Temple and Lehmann bounds for an attractive power law in the p wave

In the continuum in three dimensions, H = −∇² + V(r) (ħ = 1, mass ½), with V(r) = −1/r^(5/4). Bound the lowest level E with ℓ = 1, using N-term polynomials in r times r² e^(−0.175r) or in r² times r² e^(−0.005r²) as reduced radial functions. Errors are relative to the binding energy.

Bounds are rounded outwards (lower ones down, upper ones up), and Temple's parameter ρ is rounded down. Errors and the gap come from the printed numbers.

Temple's bound, E ≥ ⟨H⟩ − σ²/(ρ − ⟨H⟩) with σ² = ⟨H²⟩ − ⟨H⟩², follows from (H − E)(H − ρ) ≥ 0. It needs a ρ above ⟨H⟩ and no higher than the rest of this sector's spectrum. Interval arithmetic shows V + 2/r² ≥ −0.00666 − 0.0000945459/sinh²(0.057r) − 0.0498802725 sech²(0.057r). That Pöschl–Teller potential, a constant plus α²s(s − 1)/sinh²(αr) − α²b(b + 1) sech²(αr) with α = 0.057, s = 0.97 and b = 3.45, adds −α²(b − s − 2n)² to that constant for n nodes. It therefore has its second level at −0.00666 − (0.057·0.48)² ≈ −0.00741, so take ρ = −0.0075. For reference, node counting gives −0.01913612 < E < −0.01913611. The tables give the N-term Ritz upper bound, that state's variance and Temple bound, and Lehmann's lower bound. Brackets give errors from the middle of the node count's interval.

For u = r² e^(−0.175r), Hu/u = −1/r^(5/4) + 0.7/r − 0.030625. ⟨1/r^(5/4)⟩ ≈ 0.0496123 and ⟨1/r⟩ = 7/80 = 0.0875, so ⟨H⟩ ≈ −0.0189873. The square is 1/r^(5/2) − 1.4/r^(9/4) + 0.49/r² + 0.06125/r^(5/4) − 0.042875/r + 0.000937890625, so ⟨H²⟩ ≈ 0.00401416 − 0.00884001 + 0.00500208 + 0.00303876 − 0.00375156 + 0.00093789 ≈ 0.00040132 and σ² ≈ 0.00004080. Temple subtracts 0.00004080/0.01149 ≈ 0.003551.
With u normalized and ru added, the matrices of 1, H and H² are S ≈ [[1, 14.2857], [14.2857, 244.898]], H ≈ [[−0.0189873, −0.269061], [−0.269061, −3.71404]] and G ≈ [[0.000401315, 0.0059189], [0.0059189, 0.0959778]]. From the unrounded entries, Ritz's equation is λ² + 0.0165754λ − 0.0000459127 ≈ 0. Lehmann's bound, the best Temple bound in the span, is the root below ρ of det(G − ρH − λ(H − ρS)), here λ² − 0.00114647λ − 0.000520238 ≈ 0.
N | Ritz | its σ² | its Temple bound | Lehmann
1 | −0.01898 (0.82%) | 0.0000408 | −0.0226 (18%) | −0.0226 (18%)
2 | −0.01899 (0.76%) | 0.0000396 | −0.0225 (18%) | −0.0223 (17%)
3 | −0.019103 (0.17%) | 0.0000214 | −0.0210 (9.7%) | −0.0202 (5.6%)
4 | −0.019121 (0.079%) | 0.0000147 | −0.0204 (6.6%) | −0.01998 (4.4%)
6 | −0.0191325 (0.019%) | 7.22×10⁻⁶ | −0.01976 (3.3%) | −0.01953 (2.1%)
8 | −0.0191349 (0.0063%) | 4.11×10⁻⁶ | −0.01949 (1.8%) | −0.01936 (1.2%)
At N = 8 (90 ms), the Ritz state's innermost 1% of probability carries 96% of σ², and its outermost 1% carries under 1%. The node count's ρ = −0.0058 would take Lehmann's bound to −0.01927 (0.70%).

For u = r² e^(−0.005r²), Hu/u = −1/r^(5/4) + 0.05 − 0.0001r². ⟨1/r^(5/4)⟩ ≈ 0.0403329 and ⟨r²⟩ = 250, so ⟨H⟩ ≈ −0.0153329. The square is 1/r^(5/2) − 0.1/r^(5/4) + 0.0025 + 0.0002r^(3/4) − 0.00001r² + 0.00000001r⁴, so ⟨H²⟩ ≈ 0.002156179 − 0.004033293 + 0.002500000 + 0.001512485 − 0.002500000 + 0.000875000 ≈ 0.00051037 and σ² ≈ 0.00027527. Temple subtracts 0.00027527/0.0078329 ≈ 0.03514.
Adding r²u gives S ≈ [[1, 250], [250, 87500]], H ≈ [[−0.0153329, −3.81243], [−3.81243, −736.697]] and G ≈ [[0.000510371, 0.0927017], [0.0927017, 30.5983]]. From the unrounded entries, Ritz's equation is λ² + 0.00688466λ − 0.000129554 ≈ 0. Lehmann's is λ² + 0.00646975λ − 0.00185798 ≈ 0.
N | Ritz | its σ² | its Temple bound | Lehmann
1 | −0.01533 (20%) | 0.000275 | −0.0505 (164%) | −0.0505 (164%)
2 | −0.01533 (20%) | 0.0002777 | −0.0508 (165%) | −0.0465 (143%)
3 | −0.0174 (9.1%) | 0.0002445 | −0.0421 (120%) | −0.0330 (72%)
4 | −0.0175 (8.5%) | 0.0002594 | −0.0435 (127%) | −0.0322 (68%)
6 | −0.01816 (5.1%) | 0.0002525 | −0.0419 (119%) | −0.0285 (49%)
8 | −0.01847 (3.5%) | 0.000242 | −0.0406 (112%) | −0.0267 (40%)
At N = 8 (90 ms), the Ritz state's innermost 1% of probability carries 75% of σ², and its outermost 1% carries 1%.

With ρ = −0.0075, the tables give at best −0.01936 ≤ E ≤ −0.0191349, a gap of 1.2%.